A Landau-level droplet of seven bosons at L = 34 with Coulomb repulsion: bounds from smaller clusters

Seven bosons in the plane are restricted to one Landau level, with orbitals of angular momentum 0, 1, 2, … and total angular momentum L = 34, which leaves 3,120 states. A pair of relative angular momentum m (even) has the energy V_m = (2m − 1)!!/(2m)!!, which is 1/r in the lowest level, scaled. Bound the least interaction energy E.

Bounds are rounded outwards (lower ones down, upper ones up), the certificate's constant down, and the first term of each S(x) up. Gaps come from the printed numbers.

The energy is Σ V_m n_m, where n_m ≥ 0 is the mean number of pairs with that m, so conditions on the n_m bound it from below. The m of the 21 pairs sum to 7/2 times the part of L that isn't in the centre of mass, so Σ m n_m ≤ 7·34/2 = 119, a mean m ≤ 17/3. The optimum, on the convex hull of V_m, is n₄ = 3.5 and n₆ = 17.5, with V₄ = 35/128 and V₆ = 231/1024, so E ≥ 3.5·(35/128) + 17.5·(231/1024) → 4.90.

The guiding-centre structure factor at wave number √x is a mean square. Averaged over directions, that says S(x) = 3.5 exp(x/2) + Σ n_m L_m(x) ≥ 0, with Laguerre's L_m. With the first term rounded up, that optimum has S(0.6) ≈ 4.73 + 3.5·(−0.459) + 17.5·(−0.543) ≈ −6.4. Imposing it at 19 points up to x = 5 gives 5.65, at n₂ ≈ 6.23, n₄ ≈ 7.86, n₁₀ ≈ 3.92 and n₁₂ ≈ 2.99 (rounded afterwards). The rounded certificate is V_m ≥ 0.4231 − 0.0218 m + 0.12 L_m(0.6) + 0.0138 L_m(0.7) for m = 0, 2, …, 34, so E ≥ 21·0.4231 − 0.0218·119 − 0.12·4.73 − 0.0138·4.97 ≥ 5.65.

Clusters give another bound. Let e_k(M) be the least energy of k particles with angular momentum M. Any k of the seven have the same energy per pair as the whole, and a mean internal M ≤ 34(k − 1)/6, so the lower convex hull of e_k over all M ≤ 34 bounds that energy. Only M near the mean are listed, but the hull also takes in the others, bounded by diagonalization or by the hull for k − 1.
k = 3, mean M ≤ 34/3: for M = 7 to 16, e₃ ≥ 0.9897, 0.9259, 0.8102, 0.8102, 0.7854, 0.6984, 0.6984, 0.6811, 0.6234, 0.6234. The hull rests on M = 9 and 12, so E ≥ (21/3)·[(2/9)·0.8102 + (7/9)·0.6984] ≥ 5.06.
k = 4, mean M ≤ 17: for M = 12 to 22, e₄ ≥ 1.8092, 1.8092, 1.7522, 1.672, 1.569, 1.569, 1.5241, 1.4919, 1.3977, 1.3977, 1.3721. The hull rests on M = 16 and 20, so E ≥ (21/6)·[(3/4)·1.569 + (1/4)·1.3977] ≥ 5.34.
k = 5, mean M ≤ 68/3: for M = 18 to 27, e₅ ≥ 3.3452, 3.2743, 2.8069, 2.8069, 2.7548, 2.6842, 2.5985, 2.5203, 2.5203, 2.473. The hull rests on M = 20 and 25, so E ≥ (21/10)·[(7/15)·2.8069 + (8/15)·2.5203] ≥ 5.57.

From above, the best single configuration, in the orbitals 0² 5⁴ 14¹ (exponents are occupations), has n₀, n₂, …, n₁₄ ≈ 3.15, 6.84, 3.54, 1.69, 2.13, 1.88, 0.11, 0.64 and, from all its unrounded n_m, E ≤ 8.07. Diagonalization gives 1.22, 5.90, 4.08, 3.12, 2.43, 1.73, 1.08, 0.71 and E ≤ 6.42.
bound | largest matrix | E ≥ | gap/6.42 | time
pairs | 1 | 4.90 | 24% | –
pairs and S(x) | 1 | 5.65 | 12% | 7 ms
k = 3 | 30 | 5.06 | 21% | 10 ms
k = 4 | 206 | 5.34 | 17% | 50 ms
k = 5 | 1014 | 5.57 | 13% | 0.9 s

For L = 31 to 36, the best of these methods, rerun at each L (reaching k = 6, 6, 5, 5, 5 and 5, with clusters capped at 1,600 states), put E in [6.26, 6.64], [6.12, 6.60], [5.73, 6.53], [5.65, 6.42], [5.58, 6.05], [5.50, 5.98].